Eight impenetrable particles of unequal masses

Point particles of masses 3, 3, 6, 4, 4, 6, 6 and 6 keep that order in a hard box of length 1. H = −Σ(1/mᵢ)∂ᵢ², and ψ vanishes at every contact, so this is a billiard in an 8-simplex. Bound its ground energy E, in units of π².

Bounds are rounded outwards (lower ones down, upper ones up). Percentages come from the printed bounds.

Equal masses m are free fermions with E = 204/m, and adding mass lowers E, so 34 ≤ E ≤ 68.

Let s₀, …, s₈ be the gaps. Their product φ is positive, and its local energy Hφ/φ, whose minimum is a lower bound (Barta), is 2/(3s₀s₁) + 2/(3s₁s₂) + 1/(3s₂s₃) + 1/(2s₃s₄) + 1/(2s₄s₅) + 1/(3s₅s₆) + 1/(3s₆s₇) + 1/(3s₇s₈). Apply AM–GM with the weights (8, 6, 4, 6, 6, 5, 4, 6)/45. The resulting monomial is least at s = (8, 14, 10, 10, 12, 11, 9, 10, 6)/90, so π²E ≥ 8×45³/(6⁶·8⁸·9⁹·10³⁰·11¹¹·12¹²·14¹⁴·18⁶·24²⁸·30⁵·36⁶)^(1/45), or E ≥ 28.17.

Dropping the kinetic energy of every (k + 1)-th particle turns it into a wall that may stand anywhere. A block between walls costs e/length², and by Hölder the blocks together cost at least (Σ∛e)³. Unequal blocks are triangles and tetrahedra, certified by finite elements. Their e and all cube roots are rounded down.

k | frozen particles | blocks' masses and e | cost
1 | 1, 3, 5, 7 | (3) 1/3; (4) 1/4; (6) 1/6; (6) 1/6 | (0.693 + 0.629 + 0.550 + 0.550)³ ≥ 14.20
1 | 2, 4, 6, 8 | (3) 1/3; (6) 1/6; (4) 1/4; (6) 1/6 | (0.693 + 0.550 + 0.629 + 0.550)³ ≥ 14.20
2 | 1, 4, 7 | (3, 6) 1.214; (4, 6) 1.031; (6) 1/6 | (1.066 + 1.010 + 0.550)³ ≥ 18.10
2 | 2, 5, 8 | (3) 1/3; (6, 4) 1.031; (6, 6) 5/6 | (0.693 + 1.010 + 0.941)³ ≥ 18.48
2 | 3, 6 | (3, 3) 5/3; (4, 4) 5/4; (6, 6) 5/6 | (1.185 + 1.077 + 0.941)³ ≥ 32.86
3 | 1, 5 | (3, 6, 4) 3.506; (6, 6, 6) 7/3 | (1.519 + 1.326)³ ≥ 23.02
3 | 2, 6 | (3) 1/3; (6, 4, 4) 3.062; (6, 6) 5/6 | (0.693 + 1.452 + 0.941)³ ≥ 29.38
3 | 3, 7 | (3, 3) 5/3; (4, 4, 6) 3.062; (6) 1/6 | (1.185 + 1.452 + 0.550)³ ≥ 32.37
3 | 4, 8 | (3, 3, 6) 3.752; (4, 6, 6) 2.713 | (1.553 + 1.394)³ ≥ 25.59

Each particle moves in k of its k + 1 rows, so E ≥ 14.20 + 14.20 ≥ 28.40, E ≥ (18.10 + 18.48 + 32.86)/2 ≥ 34.72 and E ≥ (23.02 + 29.38 + 32.37 + 25.59)/3 ≥ 36.78. From above, try Πsᵃ, with a power a for each gap.

gap | adjacent Σ1/m | a | Σ(1/m)/(2a − 1) | mean s
s₀ | 1/3 | 5/4 | 2/9 | 3.5/34 = 0.103
s₁ | 1/3 + 1/3 = 2/3 | 7/4 | 4/15 | 4.5/34 = 0.132
s₂ | 1/3 + 1/6 = 1/2 | 3/2 | 1/4 | 4/34 = 0.118
s₃ | 1/6 + 1/4 = 5/12 | 3/2 | 5/24 | 4/34 = 0.118
s₄ | 1/4 + 1/4 = 1/2 | 3/2 | 1/4 | 4/34 = 0.118
s₅ | 1/4 + 1/6 = 5/12 | 3/2 | 5/24 | 4/34 = 0.118
s₆ | 1/6 + 1/6 = 1/3 | 5/4 | 2/9 | 3.5/34 = 0.103
s₇ | 1/6 + 1/6 = 1/3 | 5/4 | 2/9 | 3.5/34 = 0.103
s₈ | 1/6 | 1 | 1/6 | 3/34 = 0.088

With Σ(2a + 1) = 34 and the fourth column's sum, Dirichlet's integral gives π²E ≤ 33×32×(121/60)/4. A polynomial factor improves on it:

degree | terms | E ≤ | excess over 36.78 | time
0 | 1 | 53.95 | 47% | 6 ms
1 | 9 | 53.82 | 46% | 7 ms
2 | 45 | 49.44 | 34% | 10 ms
3 | 165 | 48.60 | 32% | 50 ms

So 36.78 ≤ E ≤ 48.60, where the lower bound is that of k = 3. The last trial state has the mean gaps (0.104, 0.133, 0.121, 0.114, 0.121, 0.114, 0.105, 0.104, 0.084).